The second S° level of three bosons on a centre of charge 7, from its neighbours in Z

Three identical spinless bosons of unit mass and charge −1 move around a fixed charge Z = 7. In the continuum and in atomic units, H = Σᵢ(pᵢ²/2 − 7/rᵢ) + Σᵢ<ⱼ 1/rᵢⱼ. The sector S° has L = 0 and odd parity, with multiplets at E₁ ≤ E₂ ≤ …. Separate calculations give lower bounds on Y = E₁ + E₂ for two other values of the attracting charge Z, and for each two orthonormal trial states whose sums have kinetic energy at most T, ⟨Σ1/rᵢ⟩ at least A and repulsion at most B:
Z | Y ≥ | T | A | B
6 | −13.19310 | 13.19302 | 4.71107 | 1.88043
10 | −38.81713 | 38.81703 | 8.10069 | 3.37292
For Z = 7 it's also known that −9.24754 ≤ E₁ ≤ −9.24427.
What do these prove about E₂ at Z = 7, with no new integrals?

Bounds are rounded outwards (lower ones down, upper ones up), with square roots rounded up, and Y/Z² and the level without repulsion down. Gaps come from the printed bounds.

E₂ isn't a minimum over states, but by Ky Fan's principle Y is a minimum over orthonormal pairs (in one component of each multiplet), so each row gives an upper bound T − 7A + B. Shrinking all lengths by s makes that s²T − s(7A − B), whose least value is −(7A − B)²/(4T).
From Z = 6: 7A − B = 31.09706, so Y ≤ −17.90404 as it stands, and Y ≤ −18.32459 at s ≈ 1.1785.
From Z = 10: 7A − B = 53.33191, so Y ≤ −14.51488 as it stands, and Y ≤ −18.31858 at s ≈ 0.6870.

Without repulsion the sector begins with 2p3p4p and 2p3d4d at −10.37848, so Y ≥ −(61/144)Z² ≥ −20.75695. Gaps below are measured from −18.32459, relative to the 2.43236 between these two.

1. In lengths 1/Z, H/Z² has a unit attracting charge and a positive repulsion of strength 1/Z. So Y/Z² can only rise as Z falls, and Y ≥ (7/10)² × (−38.81713) ≥ −19.02040, a gap of 29%.
2. A minimum of linear functions of Z is concave, and lies above its chords. As 7 = (3/4)·6 + (1/4)·10, Y ≥ (3/4)(−13.19310) + (1/4)(−38.81713) ≥ −19.59911, a gap of 52%. Even −(61/144)Z² alone would lose (61/144) × 1 × 3 = 1.27 to this chord, against the 1.27 lost here.
3. Likewise Y/Z² is concave in 1/Z. As 1/7 = (9/14)/6 + (5/14)/10, Y ≥ 49[(9/14)(−0.36647500) + (5/14)(−0.38817130)] ≥ −18.33697, a gap of 0.51%.
4. By the dilation above, √(−Y) is a maximum of the linear functions (ZA − B)/(2√T), so it's convex in Z. Then √(−Y) ≤ (3/4) × 3.6322308 + (1/4) × 6.2303395, and Y ≥ −18.33346, a gap of 0.36%.
5. Its slope never exceeds the limit √(61/144), so Z = 6 alone gives √(−Y) ≤ 3.6322308 + 1 × 0.6508542, and Y ≥ −18.34482, a gap of 0.83%.

Thus −18.33346 ≤ Y ≤ −18.32459, by step 4. Subtracting the opposite bounds on E₁ gives −9.08919 ≤ E₂ ≤ −9.07705, and E₂ − E₁ ≥ 0.15508. Uncertified, an interpolation of separate variational energies at Z = 4, 6, 10 and 18 gives Y ≈ −18.32783, and step 4 with those energies as inputs gives −18.33336. So of the gap of 0.00887, about 0.00324 is in the borrowed trial states, 0.00553 in the chord and 0.00010 in the given lower bounds.